Weighted Anderson clusters for a spin-(½, ½, 1) Heisenberg strip with three sites, one triangle and one square per cell

Each cell n ∈ ℤ has spins aₙ, bₙ and cₙ of lengths ½, ½ and 1 (ħ = 1), and

H = Σₙ [aₙ·bₙ + aₙ·aₙ₊₁ + aₙ·bₙ₊₁ + bₙ·cₙ + bₙ·cₙ₊₁ + cₙ·aₙ₊₂].

Bound the ground-state energy per cell, e, by sharing each coupling among its copies in a finite cluster, equally and then optimally.

Gaps come from the printed, rounded bounds.

If the translates of K add up to H, then e is at least K's lowest level. All bounds are verified and rounded outwards. On the consecutive sites c₁, a₂, b₂, c₂, a₃, b₃, c₃ (written c₁…c₃), equal shares give

K = (1/2) (a₂·b₂ + a₃·b₃ + b₂·c₂ + b₃·c₃) + a₂·a₃ + a₂·b₃ + b₂·c₃ + c₁·a₃.

The lowest sectors of K begin at −2.948 for total spin 0 (13 multiplets), −3.148 for 1 (30), −3.225 for 2 (29) and −2.202 for 3 (17). So e ≥ −3.225.

The lowest multiplet has ⟨a₂·b₂⟩ = −0.24 and ⟨a₃·b₃⟩ = 0.10; ⟨b₂·c₂⟩ = −0.52 and ⟨b₃·c₃⟩ = −0.68. To first order, moving part of a positive coupling to a copy with a higher mean raises the level. Optimizing and rounding gives

K = −0.25 a₂·b₂ + 1.25 a₃·b₃ + a₂·a₃ + a₂·b₃ + 0.5 b₂·c₂ + 0.5 b₃·c₃ + b₂·c₃ + c₁·a₃.

The lowest sectors of K begin at −3.012 for total spin 0, −3.074 for 1, −3.075 for 2 and −2.385 for 3. So e ≥ −3.075. This cluster's −3.071 in the table below uses the shares before rounding.

Matrix-product states of bond dimension χ give e ≤ −1.698 (χ = 2), −2.051 (χ = 4), −2.231 (χ = 8), −2.326 (χ = 16), −2.391 (χ = 32) and −2.406 (χ = 48). For 8 of the 14 clusters tried, picked by their results, the table has the lower bound with equal shares, that level's total spin, and the bound with optimized shares. A gap is the distance to −2.406 as a fraction of |e| ≈ 2.406.

cluster | spins | states | equal shares | total spin | gap | optimized | gap | time
c₁…c₃ | 7 | 432 | −3.225 | 2 | 34% | −3.071 | 28% | 0.05 s
b₁…c₃ | 8 | 864 | −3.200 | 3/2 | 33% | −3.033 | 26% | 0.1 s
a₁…c₃ | 9 | 1728 | −2.975 | 1 | 24% | −2.824 | 17% | 0.2 s
b₁…a₄ | 9 | 1728 | −3.067 | 1 | 27% | −2.966 | 23% | 0.1 s
c₁…b₄ | 9 | 1728 | −3.016 | 2 | 25% | −2.866 | 19% | 0.2 s
b₁…b₄ | 10 | 3456 | −2.915 | 3/2 | 21% | −2.722 | 13% | 0.4 s
b₁…c₄ | 11 | 10368 | −2.787 | 3/2 | 16% | −2.660 | 11% | 0.8 s
a₁…b₄ | 11 | 6912 | −2.854 | 1 | 19% | −2.653 | 10% | 0.8 s

So −2.653 ≤ e ≤ −2.406. The lower bound comes from the row a₁…b₄, by a separate certificate that is not printed.

On a₁…b₄, the rounded shares below, listed from left to right, prove e ≥ −2.659. This cluster's −2.653 in the table above uses the shares before rounding. At the optimum, some state of the lowest level gives all copies of a term one mean. The means are uncertified.

term | copies' means at equal shares | new shares | common mean at the optimum | trial state
aₙ·bₙ | −0.04, −0.03, −0.04, −0.19 | 0.08, 0.31, 0.39, 0.22 | −0.160 | −0.198
aₙ·aₙ₊₁ | −0.71, −0.10, 0.03 | 0.2, 0.18, 0.62 | −0.034 | 0.032
aₙ·bₙ₊₁ | 0.03, −0.13, −0.28 | 0.44, 0.06, 0.5 | −0.293 | −0.213
bₙ·cₙ | −0.50, −0.36, −0.96 | 0.44, 0.51, 0.05 | −0.602 | −0.533
bₙ·cₙ₊₁ | −0.81, −0.92 | 0.55, 0.45 | −0.705 | −0.637
cₙ·aₙ₊₂ | −0.90, −0.94 | 0.67, 0.33 | −0.858 | −0.858

Periodic rings have the uncertified energies per cell −1.9977 for 3 cells (above [−2.653, −2.406]) and −2.2146 for 4 (above).

With coupling J on cₙ·aₙ₊₂, the cluster c₁…c₃ has these rounded best shares. The upper bounds use χ ≤ 16.

J | equal-share bound | shares of aₙ·bₙ | bₙ·cₙ | e ≥ | e ≤
0.25 | −2.582 | 0, 1 | 0.75, 0.25 | −2.403 | −1.963
0.5 | −2.770 | −0.2, 1.2 | 0.6, 0.4 | −2.611 | −1.989
1.5 | −3.708 | −0.25, 1.25 | 0.5, 0.5 | −3.55701 | −2.781
2 | −4.198 | −0.25, 1.25 | 0.5, 0.5 | −4.049 | −3.256